Anderson's cluster bound for the transverse-field Ising model on the infinite body-centred cubic lattice

Each site is bonded to its eight nearest neighbours. With Pauli matrices, H = Σ J ZᵢZⱼ − Σ h Xᵢ. Enclose the ground-state energy per site, e₀, for
  (a) J = −1; h = 12
  (b) J = −1; h = 6
  (c) J = −1; h = 4

Bounds are rounded outwards (lower ones down, upper ones up). Percentages come from the rounded numbers as printed.

(a) The lattice contains the complete bipartite graph of 2 + 4 sites (two second neighbours and the four sites bonded to both), with bonds 1–3, 1–4, 1–5, 1–6, 2–3, 2–4, 2–5, 2–6. Let K be the same model on this cluster, with J = −1; h = 8 on sites 1, 2 and 2 elsewhere. Its couplings total ΣJ = −8, Σh = 24, which is what H has for 2 sites, counting half of each bond at a site. The lattice's symmetries reach every site and every bond, so all copies of K add up to a multiple of H. Hence e₀ is at least K's lowest level divided by that number of sites.

No off-diagonal element is positive, so by Perron–Frobenius some ground state is nonnegative and has every symmetry. Up to the site permutations (3 4 5 6), (1 2) and (3 4), and flipping all spins, the amplitudes (with their weights) are ψ₁ on ↑↑↑↑↑↑ (2), ψ₂ on ↓↑↑↑↑↑ (4), ψ₃ on ↑↑↓↑↑↑ (8), ψ₄ on ↓↓↑↑↑↑ (2), ψ₅ on ↓↑↓↑↑↑ (16), ψ₆ on ↑↑↓↓↑↑ (12), ψ₇ on ↓↓↓↑↑↑ (8), ψ₈ on ↓↑↓↓↑↑ (12). The weight w counts the configurations that share an amplitude. K is symmetric for the squared norm Σ wψ², and ⟨K⟩ = Σ wψ(Kψ)/Σ wψ². On the amplitudes, K acts as
  (Kψ)₁ = −8ψ₁ − 16ψ₂ − 8ψ₃
  (Kψ)₂ = −8ψ₁ − 8ψ₄ − 8ψ₅
  (Kψ)₃ = −2ψ₁ − 4ψ₃ − 16ψ₅ − 6ψ₆
  (Kψ)₄ = −16ψ₂ + 8ψ₄ − 8ψ₇
  (Kψ)₅ = −2ψ₂ − 8ψ₃ − 8ψ₇ − 6ψ₈
  (Kψ)₆ = −4ψ₃ − 4ψ₇ − 16ψ₈
  (Kψ)₇ = −2ψ₄ − 16ψ₅ − 6ψ₆ + 4ψ₇
  (Kψ)₈ = −8ψ₅ − 16ψ₆
For any positive ψ, the lowest level is a weighted average of the entry-by-entry ratios Kψ/ψ, as the overlap of ψ with that nonnegative ground state shows. So the least ratio is a lower bound (Barta). ψ = (97, 65, 70, 44, 57, 55, 47, 55) gives Kψ = (−2376, −1584, −1716, −1064, −1396, −1348, −1142, −1336), so e₀ ≥ (−858/35)/2 = −429/35 ≥ −12.2572.

For an upper bound, give every site the unnormalized amplitudes (1, 1) on ↑, ↓, with ⟨Z⟩ = 0 and ⟨X⟩ = 1. With 4 bonds per site, e₀ ≤ −12.

Hence −12.2572 ≤ e₀ ≤ −12, a gap of 2.1% of the trial energy's depth below the spectrum's mean (at 0).

(b) The lattice contains a square, with bonds 1–2, 1–4, 2–3, 3–4. Let K be the same model on this cluster, with J = −2; h = 3. Its couplings total ΣJ = −8, Σh = 12, which is what H has for 2 sites.

Up to the site permutations (1 2 3 4) and (1 3), and flipping all spins, the amplitudes (with their weights) are ψ₁ on ↑↑↑↑ (2), ψ₂ on ↓↑↑↑ (8), ψ₃ on ↓↓↑↑ (4), ψ₄ on ↓↑↓↑ (2). Now
  (Kψ)₁ = −8ψ₁ − 12ψ₂
  (Kψ)₂ = −3ψ₁ − 6ψ₃ − 3ψ₄
  (Kψ)₃ = −12ψ₂
  (Kψ)₄ = −12ψ₂ + 8ψ₄
ψ = (76, 35, 31, 20) gives Kψ = (−1028, −474, −420, −260), so e₀ ≥ (−420/31)/2 = −210/31 ≥ −6.7742.

For an upper bound, give every site the unnormalized amplitudes (9, 4) on ↑, ↓, with ⟨Z⟩ = 65/97 and ⟨X⟩ = 72/97. With 4 bonds per site, e₀ ≤ −4·(65/97)·(65/97) − 6·(72/97) ≤ −6.2497.

Hence −6.7742 ≤ e₀ ≤ −6.2497, a gap of 8.4% of the trial energy's depth below the spectrum's mean (at 0).

(c) The lattice contains the complete bipartite graph of 2 + 4 sites (two second neighbours and the four sites bonded to both), with bonds 1–3, 1–4, 1–5, 1–6, 2–3, 2–4, 2–5, 2–6. Let K be the same model on this cluster, with J = −1; h = 2 on sites 1, 2 and 1 elsewhere. Its couplings total ΣJ = −8, Σh = 8, which is what H has for 2 sites.

Up to the site permutations (3 4 5 6), (1 2) and (3 4), and flipping all spins, the amplitudes (with their weights) are ψ₁ on ↑↑↑↑↑↑ (2), ψ₂ on ↓↑↑↑↑↑ (4), ψ₃ on ↑↑↓↑↑↑ (8), ψ₄ on ↓↓↑↑↑↑ (2), ψ₅ on ↓↑↓↑↑↑ (16), ψ₆ on ↑↑↓↓↑↑ (12), ψ₇ on ↓↓↓↑↑↑ (8), ψ₈ on ↓↑↓↓↑↑ (12). Now
  (Kψ)₁ = −8ψ₁ − 4ψ₂ − 4ψ₃
  (Kψ)₂ = −2ψ₁ − 2ψ₄ − 4ψ₅
  (Kψ)₃ = −ψ₁ − 4ψ₃ − 4ψ₅ − 3ψ₆
  (Kψ)₄ = −4ψ₂ + 8ψ₄ − 4ψ₇
  (Kψ)₅ = −ψ₂ − 2ψ₃ − 2ψ₇ − 3ψ₈
  (Kψ)₆ = −2ψ₃ − 2ψ₇ − 4ψ₈
  (Kψ)₇ = −ψ₄ − 4ψ₅ − 3ψ₆ + 4ψ₇
  (Kψ)₈ = −4ψ₅ − 4ψ₆
ψ = (71, 19, 21, 6, 9, 8, 5, 7) gives Kψ = (−728, −190, −215, −48, −92, −80, −46, −68), so e₀ ≥ (−728/71)/2 = −364/71 ≥ −5.1268.

For an upper bound, give every site the unnormalized amplitudes (7, 2) on ↑, ↓, with ⟨Z⟩ = 45/53 and ⟨X⟩ = 28/53. With 4 bonds per site, e₀ ≤ −4·(45/53)·(45/53) − 4·(28/53) ≤ −4.9967.

Hence −5.1268 ≤ e₀ ≤ −4.9967, a gap of 2.6% of the trial energy's depth below the spectrum's mean (at 0).